Ground-state bootstrap of a circuit of five Josephson junctions on four islands

Superconducting islands 1, 2, 3 and 4 and the ground, 0, are joined by the junctions 1–3, 2–0, 2–3, 2–4 and 3–0 (area 0.75). A junction of the default area, 1, has capacitance C and Josephson energy 1, in units of e²/2C. A further capacitance C joins each of 1–2, 2–3 and 3–4. H = 4nᵀc⁻¹n + V, where c is the capacitance matrix in units of C, nⱼ = −i ∂/∂φⱼ counts Cooper pairs, with no cut-off, and
  V = −cos φ₂ − 0.75 cos φ₃ − cos(φ₁ − φ₃) − cos(φ₂ − φ₄) − cos(φ₂ − φ₃).
Bound the ground energy E₀ on both sides.

Bounds, including derived ones, are rounded outwards (lower ones down, upper ones up). Gaps and growth factors come from the printed numbers.

Here c = [2, −1, −1, 0; −1, 5, −2, −1; −1, −2, 4.75, −1; 0, −1, −1, 2], so the charging energy is (103n₁² + 108n₁n₂ + 112n₁n₃ + 110n₁n₄ + 60n₂² + 96n₂n₃ + 108n₂n₄ + 64n₃² + 112n₃n₄ + 103n₄²)/24. The ground state is invariant under (φ₁, φ₂, φ₃, φ₄) → (−φ₁, −φ₂, −φ₃, −φ₄). For an angle θ, write i[H, θ] = 2κm with [θ, m] = i, and V′ = i[m, V]. The stationarity of m sin tθ is the recursion 2κt⟨m cos tθ m⟩ = ⟨V′ sin tθ⟩ − ½κt³⟨cos tθ⟩. For instance, at t = 1:
  θ = φ₁ − φ₃: κ = 55/24, m = (47n₁ + 6n₂ − 8n₃ − n₄)/55, V′ = (6 sin φ₂ − 6 sin φ₃ + 55 sin(φ₁ − φ₃) + 7 sin(φ₂ − φ₄) + 14 sin(φ₂ − φ₃))/55
    ⟨m cos θ m⟩ = (1320 + 144⟨cos φ₁⟩ − 3025⟨cos(φ₁ − φ₃)⟩ + 336⟨cos(φ₁ − φ₂)⟩ − 144⟨cos(φ₁ + φ₂ − φ₃)⟩ − 144⟨cos(φ₁ − 2φ₃)⟩ + 144⟨cos(φ₁ − φ₂ − φ₃)⟩ − 1320⟨cos(2φ₁ − 2φ₃)⟩ − 168⟨cos(φ₁ + φ₂ − φ₃ − φ₄)⟩ − 336⟨cos(φ₁ + φ₂ − 2φ₃)⟩ + 168⟨cos(φ₁ − φ₂ − φ₃ + φ₄)⟩)/12100
  θ = φ₂: κ = 2.5, m = 0.9n₁ + n₂ + 0.8n₃ + 0.9n₄, V′ = sin φ₂ + 0.6 sin φ₃ + 0.1 sin(φ₁ − φ₃) + 0.1 sin(φ₂ − φ₄) + 0.2 sin(φ₂ − φ₃)
    ⟨m cos θ m⟩ = 0.1 − 0.25⟨cos φ₂⟩ + 0.02⟨cos φ₃⟩ + 0.01⟨cos φ₄⟩ − 0.1⟨cos 2φ₂⟩ − 0.06⟨cos(φ₂ + φ₃)⟩ + 0.06⟨cos(φ₂ − φ₃)⟩ − 0.01⟨cos(φ₁ + φ₂ − φ₃)⟩ + 0.01⟨cos(φ₁ − φ₂ − φ₃)⟩ − 0.01⟨cos(2φ₂ − φ₄)⟩ − 0.02⟨cos(2φ₂ − φ₃)⟩

For a real periodic F, H is the local energy ε = (H exp F)/exp F plus a positive form in the operators ∂ⱼ − ∂ⱼF. Take
  F = 0.3 cos φ₂ + 0.2 cos φ₃ + 0.3 cos(φ₁ − φ₃) + 0.3 cos(φ₂ − φ₄) + 0.4 cos(φ₂ − φ₃)
  ∂₁F = −0.3 sin(φ₁ − φ₃)
  ∂₂F = −0.3 sin φ₂ − 0.3 sin(φ₂ − φ₄) − 0.4 sin(φ₂ − φ₃)
  ∂₃F = −0.2 sin φ₃ + 0.3 sin(φ₁ − φ₃) + 0.4 sin(φ₂ − φ₃)
  ∂₄F = 0.3 sin(φ₂ − φ₄)
  ε = (−2234 − 96 cos φ₁ − 1456 cos φ₂ − 1328 cos φ₃ − 108 cos φ₄ − 1500 cos(φ₁ − φ₃) − 336 cos(φ₁ − φ₂) + 540 cos 2φ₂ + 576 cos(φ₂ + φ₃) − 1500 cos(φ₂ − φ₄) − 3136 cos(φ₂ − φ₃) + 256 cos 2φ₃ − 336 cos(φ₃ − φ₄) + 108 cos(φ₁ + φ₂ − φ₃) + 96 cos(φ₁ − 2φ₃) − 108 cos(φ₁ − φ₂ − φ₃) + 108 cos(2φ₂ − φ₄) + 288 cos(2φ₂ − φ₃) − 96 cos(φ₂ + φ₃ − φ₄) + 96 cos(φ₂ − φ₃ − φ₄) + 256 cos(φ₂ − 2φ₃) + 495 cos(2φ₁ − 2φ₃) + 126 cos(φ₁ + φ₂ − φ₃ − φ₄) + 336 cos(φ₁ + φ₂ − 2φ₃) − 126 cos(φ₁ − φ₂ − φ₃ + φ₄) + 495 cos(2φ₂ − 2φ₄) + 336 cos(2φ₂ − φ₃ − φ₄) + 448 cos(2φ₂ − 2φ₃))/4800
A sum of squares proves ε ≥ −2, so E₀ ≥ −2.

At level L, an operator O combines products of up to L of V's exponentials, and of up to L − 1 with one nⱼ. Every state has ⟨O†O⟩ ≥ 0, and the ground state is stationary and has ⟨O†[H, O]⟩ ≥ 0 too. The least and greatest ⟨H⟩ that they allow bound E₀, by exactly checked semidefinite duals. The gap is from the lower bound to the best trial energy, relative to the energy gained from V, −E₀ ≈ 1.21.

L | operators | lower, from ⟨O†O⟩ alone | lower | upper | gap | seconds
1 | 15 | −1.72 | −1.45 | none | 0.20 | 0.2
2 | 99 | −1.253 | −1.2176 | 0.22 | 0.0031 | 99

Trial states give E₀ ≤ −0.46 (a product state) and E₀ ≤ −1.2138 (all |nⱼ| ≤ 6). The bootstrap's upper bound can't pass about −0.69, the ground energy with n shifted by (0.5, 0.5, 0, 0.5), whose commutators are the same. With constraints left out at level 2:

restriction | lower | distance from the best trial energy grows by
only multiples of one term's angle | −1.2221 | ×2.2
no product of two exponentials | −1.274 | ×16
no new operator uses φ₂ − φ₃ | −1.251 | ×9.8

The constraints bound other means too. The last two columns are uncertified.

mean of | certified at level 2, with ⟨H⟩ ≤ the trial energy | an optimum of ⟨O†O⟩ ≥ 0 at level 1 | product state
cos(φ₁ − φ₃) | [0.367, 0.422] | 0.51 | 0.040
cos φ₂ | [0.457, 0.502] | 0.55 | 0.48

With a flux phase of π on junction 2–3 instead, level 2 and a trial state put E₀ in [−0.8752, −0.8730], higher by at least 0.338. Second-order perturbation theory gives −1.1704, which is provably too high. The harmonic approximation min V + ½Σω, with min V ≈ −4.75 and ω ≈ 1.44, 2, 2.53, 2.83, gives −0.35, which is provably too high.